A massless particle in a sum of two powers in one dimension: local-energy bounds for a nonlocal operator

In the continuum in one dimension (ħ = c = 1), H = |p| + V(r), where |p| = √(−∇²), r = |x| and V = r^(5/2) + 4r. Bound the lowest level E for even parity and odd parity. Gaps are relative to the kinetic energy.

Bounds are rounded outwards (lower ones down, upper ones up). Gaps come from the printed numbers.

Dividing out x turns the odd sector into the radial problem in D = 3 dimensions, and the even one has D = 1. The kernel of |p| is negative off the diagonal, so Barta's inequality survives: E ≥ inf L, with L = V + (|p|ψ)/ψ, for any positive ψ. Take ψ = z^h Q(z), with z = a²/(a² + r²), h = (D + 1)/2 and a polynomial Q. Since z^h is the Poisson kernel, |p| acts on it by a derivative in a, and further derivatives give |p|z^(h+j) = z^h Tⱼ(z)/a, with T₀ = 2hz − 1 and Tⱼ₊₁ = Tⱼ + [Tⱼ/2 − (1 − z)(hTⱼ + zTⱼ′)]/(h + j). For each number of terms, a is chosen anew and linear programs choose Q, which is rounded to integers, and interval arithmetic proves each infimum. The tables show L at a few radii, the Ritz upper bound from the same functions, and the gap between the two bounds.

For even parity, D = 1, and the recursion starts with T₀ = −1 + 2z, T₁ = −1/2 − 2z + 4z², T₂ = −3/8 − 3z/4 − 3z² + 6z³ and T₃ = −5/16 − z/2 − z² − 4z³ + 8z⁴.
- a = 0.5 and Q = 1 give L = V + (−2 + 4z) ≥ 2, tightest at r = 0. This ψ has ⟨|p|⟩ = 1 and ⟨V⟩ ≈ 1.6482.
- a = 0.5 and Q = 10 + z give L = V + (−21 + 36z + 8z²)/Q ≥ 2.06, tightest at r ≈ 0.44.
- a = 0.3 and Q = 36 − 35z + 14z² give L = V + (−475 + 2630z − 3640z² + 1680z³)/(6Q) ≥ 2.16, tightest at r ≈ 0, 0.12 and 0.50.
- a = 0.5 and Q = 4 + 42z − 56z² + 25z³ give L = V + (−189 − 744z + 4976z² − 6976z³ + 3200z⁴)/(8Q) ≥ 2.225, tightest at r ≈ 0, 0.23 and 0.65.
- a = 0.4 and Q = 13 + 451z − 1376z² + 1977z³ − 1414z⁴ + 405z⁵ give L ≥ 2.262, tightest at r ≈ 0.13, 0.32 and 0.73.
terms | L(0.04) | L(0.12) | L(0.25) | L(0.5) | L(1.2) | lower | upper | gap | lower bound's time
1 | 2.13 | 2.27 | 2.23 | 2.18 | 4.97 | 2 | 2.649 | 54% | 8 ms
2 | 2.22 | 2.33 | 2.23 | 2.08 | 4.85 | 2.06 | 2.409 | 29% | 0.2 s
3 | 2.24 | 2.16 | 2.31 | 2.16 | 4.75 | 2.16 | 2.431 | 22% | 0.2 s
4 | 2.334 | 2.319 | 2.228 | 2.274 | 3.466 | 2.225 | 2.3028 | 6.4% | 0.2 s
6 | 2.340 | 2.268 | 2.282 | 2.313 | 3.087 | 2.262 | 2.3023 | 3.3% | 0.3 s
With up to eight terms Ritz reaches 2.3022, which leaves a gap of 3.3% of the kinetic energy, itself about 1.21.

For odd parity, D = 3, and the recursion starts with T₀ = −1 + 4z, T₁ = −1/4 − 2z + 6z², T₂ = −1/8 − z/2 − 3z² + 8z³ and T₃ = −5/64 − z/4 − 3z²/4 − 4z³ + 10z⁴.
- a = 0.6 and Q = 1 give L = V + (−5 + 20z)/3 ≥ 4.33, tightest at r ≈ 0.63. This ψ has ⟨|p|⟩ = 5/2 and ⟨V⟩ ≈ 2.3822.
- a = 0.8 and Q = 1 + 4z give L = V + (−5 − 10z + 60z²)/(2Q) ≥ 4.5, tightest at r ≈ 0 and 0.66.
- a = 0.5 and Q = 16 − 19z + 8z² give L = V + (−49 + 392z − 552z² + 256z³)/(2Q) ≥ 4.58, tightest at r ≈ 0.55.
- a = 0.6 and Q = 5 + 27z − 45z² + 21z³ give L = V + (−2485 − 5360z + 90000z² − 142080z³ + 67200z⁴)/(192Q) ≥ 4.651, tightest at r ≈ 0.69.
- a = 0.5 and Q = 1 + 28950z − 96917z² + 142633z³ − 101990z⁴ + 28896z⁵ give L ≥ 4.707, tightest at r ≈ 0.18, 0.40 and 0.79.
terms | L(0.1) | L(0.25) | L(0.5) | L(1.2) | L(2.5) | lower | upper | gap | lower bound's time
1 | 5.22 | 5.05 | 4.44 | 6.04 | 18.58 | 4.33 | 4.883 | 22% | 9 ms
2 | 4.79 | 4.87 | 4.61 | 5.84 | 17.91 | 4.5 | 4.769 | 11% | 0.1 s
3 | 4.81 | 4.61 | 4.59 | 6.29 | 18.75 | 4.58 | 4.819 | 9.3% | 0.2 s
4 | 4.860 | 4.671 | 4.703 | 5.792 | 17.80 | 4.651 | 4.7514 | 3.9% | 0.2 s
6 | 4.832 | 4.734 | 4.733 | 5.289 | 14.550 | 4.707 | 4.7506 | 1.7% | 0.4 s
With up to eight terms Ritz reaches 4.7498, which leaves a gap of 1.7% of the kinetic energy, itself about 2.56.

The step from even parity to odd parity is between 2.404 and 2.488.